A sum of squares for a multi-spin Ising model in a transverse field on a Möbius ladder of four rungs

Each site has a spin ½ with Pauli matrices X, Y, Z, and a string is a product of these. Enclose the lowest eigenvalue E₀ of
  (a) H = −3Z₁Z₂Z₅Z₆ − 3Z₁Z₄Z₅Z₈ − 3Z₂Z₃Z₆Z₇ − 3Z₃Z₄Z₇Z₈ − 2X₁ − 2X₂ − 2X₃ − 2X₄ − 2X₅ − 2X₆ − 2X₇ − 2X₈
  (b) H = −2Z₁Z₂Z₅Z₆ − 2Z₁Z₄Z₅Z₈ − 2Z₂Z₃Z₆Z₇ − 2Z₃Z₄Z₇Z₈ − X₁ − X₂ − X₃ − X₄ − X₅ − X₆ − X₇ − X₈

Bounds are rounded outwards (lower ones down, upper ones up). Percentages come from the rounded numbers as printed.

(a) Giving each term its own lowest eigenvalue, E₀ ≥ −28. The aim is to write the energy as a constant plus squares A†A, whose means cannot be negative. H is unchanged by the site permutations (1 2 3 4 5 6 7 8) and (1 3)(4 8)(5 7). Average the ground state over the group that these generate, and write ≃ between operators that then have equal means. Then H ≃ −12Z₁Z₂Z₅Z₆ − 16X₁. In A†A, two strings with real coefficients leave a cross term only if they commute, and a relative factor i reverses that. Take
  A₁ = 3 + Z₁Z₄Z₅Z₈ − 9Z₃Z₄Z₇Z₈ + 7iY₃Z₄Z₇Z₈ + 3Z₂Z₄Z₆Z₈
    A₁†A₁ = 149 + 6Z₁Z₄Z₅Z₈ − 54Z₃Z₄Z₇Z₈ + 18Z₂Z₄Z₆Z₈ − 18Z₁Z₃Z₅Z₇ + 6Z₁Z₂Z₅Z₆ − 126X₃ − 54Z₂Z₃Z₆Z₇ ≃ 149 − 96Z₁Z₂Z₅Z₆ − 126X₁
Let W = A₁†A₁, and compare it with the energy term by term:
operator | coefficient in W | in 8H
Z₁Z₂Z₅Z₆ | −96 | −96
X₁ | −126 | −128
1 | 149 | 0
So 8H ≃ W − 149 − 2X₁. As ⟨W⟩ ≥ 0 and no string's mean exceeds 1 in size, E₀ ≥ (−149 − 2)/8 = −151/8 = −18.875.

For an upper bound, start from the state with X₁ = X₂ = X₃ = X₄ = X₅ = X₆ = X₇ = X₈ = 1. With c = cos θ and s = sin θ, U = exp(iθG/2) has U†PU = cP + i·sPG if P anticommutes with G. Apply U in turn for
  G = Z₂Y₃Z₆Z₇, c₁ = 12/13, s₁ = 5/13
  G = Y₁Z₂Z₅Z₆, c₂ = 12/13, s₂ = 5/13
  G = Z₃Y₄Z₇Z₈, c₃ = 12/13, s₃ = 5/13
  G = Z₁Z₄Y₅Z₈, c₄ = 24/25, s₄ = 7/25
Only products of the fixed strings have nonzero means in the starting state, so ⟨Z₁Z₂Z₅Z₆⟩ = s₂c₄ + s₁c₂s₃s₄ = 4476/10985, ⟨Z₁Z₄Z₅Z₈⟩ = s₁s₂s₃c₄ + c₂s₄ = 17196/54925, ⟨Z₂Z₃Z₆Z₇⟩ = s₁ = 5/13, ⟨Z₃Z₄Z₇Z₈⟩ = s₃ = 5/13, ⟨X₁⟩ = ⟨X₅⟩ = c₂c₄ − s₁s₂s₃s₄ = 47797/54925, ⟨X₂⟩ = ⟨X₆⟩ = c₁c₂ = 144/169, ⟨X₃⟩ = ⟨X₇⟩ = c₁c₃ = 144/169, ⟨X₄⟩ = ⟨X₈⟩ = c₃c₄ = 288/325. This gives ⟨H⟩ = −3·(4476/10985) − 3·(17196/54925) − 3·(5/13) − 3·(5/13) − 2·(47797/54925) − 2·(144/169) − 2·(144/169) − 2·(288/325) − 2·(47797/54925) − 2·(144/169) − 2·(144/169) − 2·(288/325) ≤ −18.3114.

Hence −18.875 ≤ E₀ ≤ −18.3114, a gap of 3.1% of the trial energy's depth below the spectrum's mean (at 0). Numerically (uncertified) E₀ ≈ −18.6242, so the upper bound has 56% of the slack.

(b) Term by term, E₀ ≥ −16. Average as before. Then H ≃ −8Z₁Z₂Z₅Z₆ − 8X₁. Take
  A₁ = 6 + 2Z₁Z₂Z₅Z₆ − 10Z₁Z₄Z₅Z₈ − Z₂Z₃Z₆Z₇ − Z₃Z₄Z₇Z₈ − 3X₃ + 8iZ₁Y₄Z₅Z₈ − 2iY₃Z₄Z₇Z₈ + 4Z₁Z₃Z₅Z₇ − 2Z₂Z₄Z₆Z₈
    A₁†A₁ = 239 + 56Z₁Z₂Z₅Z₆ − 136Z₁Z₄Z₅Z₈ + 8Z₂Z₃Z₆Z₇ − 100Z₃Z₄Z₇Z₈ − 32X₃ + 64Z₁Z₃Z₅Z₇ − 62Z₂Z₄Z₆Z₈ − 12Z₁Z₂X₃Z₅Z₆ + 44Z₁X₃Z₄Z₅Z₈ − 160X₄ + 16Z₂X₃Z₄Z₆Z₈ − 16Z₁Z₃X₄Z₅Z₇ − 32Z₁Z₂X₄Z₅Z₆ ≃ 239 − 172Z₁Z₂Z₅Z₆ − 192X₁ + 2Z₁Z₃Z₅Z₇
Let W = A₁†A₁:
operator | in W | in 24H
Z₁Z₂Z₅Z₆ | −172 | −192
X₁ | −192 | −192
Z₁Z₃Z₅Z₇ | 2 | 0
1 | 239 | 0
So 24H ≃ W − 239 − 20Z₁Z₂Z₅Z₆ − 2Z₁Z₃Z₅Z₇. Thus E₀ ≥ (−239 − 20 − 2)/24 = −87/8 = −10.875.

For an upper bound, start from the state with X₁ = X₂ = X₃ = X₄ = X₅ = X₆ = X₇ = X₈ = 1. Apply U in turn for
  G = Z₂Y₃Z₆Z₇, c₁ = 15/17, s₁ = 8/17
  G = Y₁Z₂Z₅Z₆, c₂ = 15/17, s₂ = 8/17
  G = Z₃Y₄Z₇Z₈, c₃ = 4/5, s₃ = 3/5
  G = Z₁Z₄Y₅Z₈, c₄ = 12/13, s₄ = 5/13
Then ⟨Z₁Z₂Z₅Z₆⟩ = s₂c₄ + s₁c₂s₃s₄ = 1992/3757, ⟨Z₁Z₄Z₅Z₈⟩ = s₁s₂s₃c₄ + c₂s₄ = 8679/18785, ⟨Z₂Z₃Z₆Z₇⟩ = s₁ = 8/17, ⟨Z₃Z₄Z₇Z₈⟩ = s₃ = 3/5, ⟨X₁⟩ = ⟨X₅⟩ = c₂c₄ − s₁s₂s₃s₄ = 2868/3757, ⟨X₂⟩ = ⟨X₆⟩ = c₁c₂ = 225/289, ⟨X₃⟩ = ⟨X₇⟩ = c₁c₃ = 12/17, ⟨X₄⟩ = ⟨X₈⟩ = c₃c₄ = 48/65. This gives ⟨H⟩ = −2·(1992/3757) − 2·(8679/18785) − 2·(8/17) − 2·(3/5) − 2868/3757 − 225/289 − 12/17 − 48/65 − 2868/3757 − 225/289 − 12/17 − 48/65 ≤ −10.0981.

Hence −10.875 ≤ E₀ ≤ −10.0981, a gap of 7.7% of the trial energy's depth below the spectrum's mean (at 0). Numerically E₀ ≈ −10.4525, so the lower bound has 54% of the slack.